Young-diagram inequalities for an SU(3) strip with three sites and one pentagon per cell

For each n ∈ ℤ, the sites aₙ, bₙ and cₙ have three states (colours), P swaps two sites, and

H = Σₙ [3 [P(aₙ, bₙ) + P(bₙ, bₙ₊₁)] + 4 [P(aₙ, cₙ) + P(cₙ, aₙ₊₁)]].

Bound the ground-state energy per cell, e, in exact rationals.

Bounds and percentage ranges are rounded outwards (lower ends down, upper ends up), but values after ≈ are rounded to the nearest. The gap and percentages come from the printed bounds.

Averaged over n, let x = ⟨P(aₙ, bₙ)⟩, y = ⟨P(aₙ, cₙ) + P(cₙ, aₙ₊₁)⟩/2 and z = ⟨P(bₙ, bₙ₊₁)⟩, so that e = 3x + 8y + 3z. A block here is two groups of sites, with one coupling inside each and one between them. The sum P(A) of all swaps in a group equals Σ(column − row) over the boxes of its Young diagram, which has at most three rows and is written by row lengths. The swaps across are P(A; B) = P(A ∪ B) − P(A) − P(B), and α⊗β → γ gives the diagrams of A, B and A ∪ B. A block's lowest level, averaged over its images under the lattice's symmetries, is a linear inequality on the means, and a linear program combines these.

Single bonds give x ≥ −1, y ≥ −1 and z ≥ −1, so e ≥ −3 − 8 − 3 = −14. Such blocks of three gain nothing in x, y and z alone.

Blocks of four sites:
- P(c₁, b₂, c₂; a₂) is least for [21]⊗[1] → [211], at −2 − 0 = −2, so x + 2y ≥ −2 (the last optimum had −3).
- P(b₁, a₂, b₃; b₂) is least for [21]⊗[1] → [211], at −2 − 0 = −2, so x + 2z ≥ −2 (was −3).
Then e = (3/2)(x + 2y) + (3/2)(x + 2z) + 5y ≥ −3 − 3 − 5 = −11. An optimal point is x = 0, y = −1, z = −1. Such blocks of five or six gain nothing in x, y and z alone.

Bring in the uncoupled p = ⟨P(aₙ, aₙ₊₁)⟩, which must cancel in the end:
- P(c₁, b₂, c₂, a₃; a₂) is least for [22]⊗[1] → [221], at −2 − 0 = −2, tied with [31]⊗[1] → [311], so x + 2y + p ≥ −2.
- 2P(a₁, a₂; c₁) − P(a₁, a₂) is least for [11]⊗[1] → [111], at 2(−3 + 1) − (−1) = −3, tied with [2]⊗[1] → [21], so 4y − p ≥ −3.
Then e = (1/4)(x + 2y) + (5/4)(x + 2y + p) + (3/2)(x + 2z) + (5/4)(4y − p) ≥ −1/2 − 5/2 − 3 − 15/4 = −39/4 = −9.75. An optimal point is x = −1/2, y = −3/4, z = −3/4, p = 0.

All two-group blocks of up to six among seven consecutive sites (ordered a₁, b₁, c₁, a₂, …), with 13 unknowns, give e ≥ −9.5774 from 12 inequalities, a separate certificate that is not printed. The uncoupled p was picked with hindsight, by trying subsets of the means in this program's certificate.

From above, take products of antisymmetrized blocks. A swap is −1 inside one, and between blocks its mean is the chance of equal colours. Periods of 1, 2, 3 and 4 cells were searched.
- Single sites, repeated every two cells: give colour 1 to a₁, a₂, colour 2 to b₁, c₁, c₂ and colour 3 to b₂. Then x = 0, y = 0 and z = 0, so e ≤ 0.
- Pairs, repeated every three cells: antisymmetrize c₁a₂ in colours {1, 2}, b₂b₃ in colours {1, 3}, c₂a₃ in colours {2, 3} and c₃a₄ in colours {1, 3}; give colour 2 to b₁. Then x = (0 + 2×1/4)/3 = 1/6, y = (−3×1 + 3×1/4)/6 = −3/8 and z = (2×0 − 1)/3 = −1/3, so e ≤ −7/2 = −3.5.
- Up to three sites, repeated every three cells: antisymmetrize a₁c₁a₂ in a singlet, b₁b₂b₃ in a singlet and c₂a₃c₃ in a singlet. Then x = 1/3, y = (−4×1 + 2×1/3)/6 = −5/9 and z = (−2×1 + 1/3)/3 = −5/9, so e ≤ −46/9 ≈ −5.1111.

Numerically, weighted clusters of 9 sites certify e ≥ −8.836 (0.6 s for the best cluster tried), and a matrix-product state of bond dimension 32 certifies e ≤ −7.674 (3 s). The gap between the rational bounds −9.5774 (from all two-group blocks) and −46/9 is 4.47, about 36% of the best upper bound's depth below the infinite-temperature energy of 14/3. By the numerical bounds, the rational lower bound's own error is 16 to 43% of that gap.

The matrix-product state has x = −0.395, y = −0.627, z = −0.490 and p = 0.245 (uncertified).

With coupling J on the x and z bonds, e = Jx + 8y + Jz. Leaving out the uncoupled pairs, the inequalities above give:

J | optimal x, y, z | e ≥
0 to 8 | 0, −1, −1 | −8 − J
8 to 16 | −1, −1/2, −1/2 | −4 − (3/2)J